A two-dimensional donor in a disc with a magnetic field and a flux line: hypervirial bounds

In effective atomic units, H = ½(−i∇ + A)² − 1/r acts in the 2D continuum region r < 1.5, with ψ = 0 at r = 1.5. The vector potential A_φ = 2r + 0.25/r describes a uniform field B = 4 and a line of 0.25 flux quanta at the centre. States go as e^(imφ). The wave function is regular at r = 0. Use moments of the density to locate E, the lowest level with m = 0, and its force on the wall at r = R = 1.5, meaning −∂E/∂R at fixed potential. Levels are counted within that sector.

Bounds, including intermediate ones, are rounded outwards (lower ones down, upper ones up), and the e at which the search starts is rounded down. Gaps come from the printed numbers.

Here ½(m/r + A_φ)² = 0.03125/r² + 0.5 + 2r², so the kinetic energy has angular momentum 1/4. With r = 1.5x and e = 4.5E, u = √r × (radial function) obeys −u″ + Qu = eu, where Q = −(3/16)/x² − 3/x + 9/4 + (81/4)x². Let ∫u² dx = 1 and w = u′(1)². For g(0) = 0, the commutator with g∂ + ∂g gives ⟨Dg⟩ = g(1)w, where Dg = ½g‴ + 2(e − Q)g′ − Q′g. So
  g = x: w = 2e + 3⟨1/x⟩ − 9/2 − 81⟨x²⟩
  g = x²: w = 4e⟨x⟩ + (3/8)⟨1/x⟩ + 9 − 9⟨x⟩ − (243/2)⟨x³⟩
  g = x³: w = 6e⟨x²⟩ + 15/4 + 15⟨x⟩ − (27/2)⟨x²⟩ − 162⟨x⁴⟩
  g = x⁴: w = 8e⟨x³⟩ + (105/8)⟨x⟩ + 21⟨x²⟩ − 18⟨x³⟩ − (405/2)⟨x⁵⟩
  g = x⁵: w = 10e⟨x⁴⟩ + (63/2)⟨x²⟩ + 27⟨x³⟩ − (45/2)⟨x⁴⟩ − 243⟨x⁶⟩
  g = x⁶: w = 12e⟨x⁵⟩ + (495/8)⟨x³⟩ + 33⟨x⁴⟩ − 27⟨x⁵⟩ − (567/2)⟨x⁷⟩
  g = x⁷: w = 14e⟨x⁶⟩ + (429/4)⟨x⁴⟩ + 39⟨x⁵⟩ − (63/2)⟨x⁶⟩ − 324⟨x⁸⟩
If Dg > 0 inside and g(1) ≤ 0, the two sides have opposite signs, so no level has that e. Dg is linear in e, so checking two energies excludes all between. The windows below are placed knowing the levels, from local-energy bounds.

The terms 0.5 + 2r² are at least 0.5. Removing the wall at r = 1.5 lowers every level, to the Coulomb level n = 1/4 + 1/2 = 3/4, so E ≥ −1²/(2·0.75²) + 0.5 ≥ −0.3889. The search therefore starts at e = −2.

g = 10x − 73x² + 172x³ − 191x⁴ + 102x⁵ − 21x⁶ has g(1) = −1 and
  x·Dg = e(20x − 292x² + 1032x³ − 1528x⁴ + 1020x⁵ − 252x⁶) + 21/8 − 57x + (5841/8)x² − 3930x³ + (110097/8)x⁴ − 30852x⁵ + (78489/2)x⁶ − 24786x⁷ + (11907/2)x⁸.
At e = −2 that is 21/8 − 97x + (10513/8)x² − 5994x³ + (134545/8)x⁴ − 32892x⁵ + (79497/2)x⁶ − 24786x⁷ + (11907/2)x⁸, which stays above 0.4 on 0 < x < 1, coming closest near x = 0.05.
At e = 2 that is 21/8 − 17x + (1169/8)x² − 1866x³ + (85649/8)x⁴ − 28812x⁵ + (77481/2)x⁶ − 24786x⁷ + (11907/2)x⁸, which stays above 0.071 on 0 < x < 1, coming closest near x = 0.25.
This excludes −2 ≤ e ≤ 2.

g = 9x − 70x² + 166x³ − 176x⁴ + 77x⁵ − 7x⁷ has g(1) = −1 and
  x·Dg = e(18x − 280x² + 996x³ − 1408x⁴ + 770x⁵ − 98x⁷) + 3/4 − 48x + 810x² − (8481/2)x³ + 13752x⁴ − (117501/4)x⁵ + 35367x⁶ − (36981/2)x⁷ + 2268x⁹.
At e = 2 that is 3/4 − 12x + 250x² − (4497/2)x³ + 10936x⁴ − (111341/4)x⁵ + 35367x⁶ − (37373/2)x⁷ + 2268x⁹, which stays above 0.37 on 0 < x < 1, coming closest near x = 0.57.
At e = 2.5 that is 3/4 − 3x + 110x² − (3501/2)x³ + 10232x⁴ − (109801/4)x⁵ + 35367x⁶ − (37471/2)x⁷ + 2268x⁹, which stays above 0.089 on 0 < x < 1, coming closest near x = 0.55.
This excludes 2 ≤ e ≤ 2.5.

g = −7x + 57x² − 89x³ − 119x⁴ + 428x⁵ − 391x⁶ + 121x⁷ has g(1) = 0 and
  x·Dg = e(−14x + 228x² − 534x³ − 952x⁴ + 4280x⁵ − 4692x⁶ + 1694x⁷) + 3/8 + (843/4)x − (27279/8)x² + (25503/2)x³ − (139365/8)x⁴ + (19449/4)x⁵ + (78747/2)x⁶ − (215631/2)x⁷ + (221697/2)x⁸ − 39204x⁹.
At e = 12 that is 3/8 + (171/4)x − (5391/8)x² + (12687/2)x³ − (230757/8)x⁴ + (224889/4)x⁵ − (33861/2)x⁶ − (174975/2)x⁷ + (221697/2)x⁸ − 39204x⁹, which stays above 0.37 on 0 < x < 1, coming closest near x = 0.
At e = 15 that is 3/8 + (3/4)x + (81/8)x² + (9483/2)x³ − (253605/8)x⁴ + (276249/4)x⁵ − (62013/2)x⁶ − (164811/2)x⁷ + (221697/2)x⁸ − 39204x⁹, which stays above 0.37 on 0 < x < 1, coming closest near x = 0.
This excludes 12 ≤ e ≤ 15.

Local-energy bounds show that the lowest level is the only one between e = 2.5 and 12, with the next Δ ≈ 29.2 higher. For each degree of g, linear programs extend chains of excluded windows inwards from those two values until the steps become small, each aimed part of the way to the known level and checked exactly. On what is left, any g with g(1) = 1 puts w between the extremes of Dg.
degree | new windows | e ≥ | e ≤ | gap/Δ | w ≥ | w ≤ | seconds
4 | 0 | 2.5 | 12.0 | 0.33 | 0 | 13 | 0.05
6 | 1 | 2.8 | 12.0 | 0.32 | 0 | 11 | 0.07
8 | 13 | 3.55 | 3.83 | 0.0096 | 2.67 | 3.51 | 0.3
10 | 14 | 3.681 | 3.699 | 6.2e-4 | 3.247 | 3.323 | 0.4
12 | 16 | 3.69371 | 3.69408 | 1.3e-5 | 3.2971 | 3.3030 | 0.5
The best of these give 0.820824 ≤ E ≤ 0.820907, and the force w/(2R³) = w/6.75 lies between 0.48845 and 0.48934.

The eigenfunction has e ≈ 3.694, ⟨1/x⟩ ≈ 4.221, ⟨x⟩ ≈ 0.3476 and ⟨x²⟩ ≈ 0.1512 (uncertified), so the first relation reads w ≈ 7.388 + 12.663 − 4.500 − 12.247 ≈ 3.30.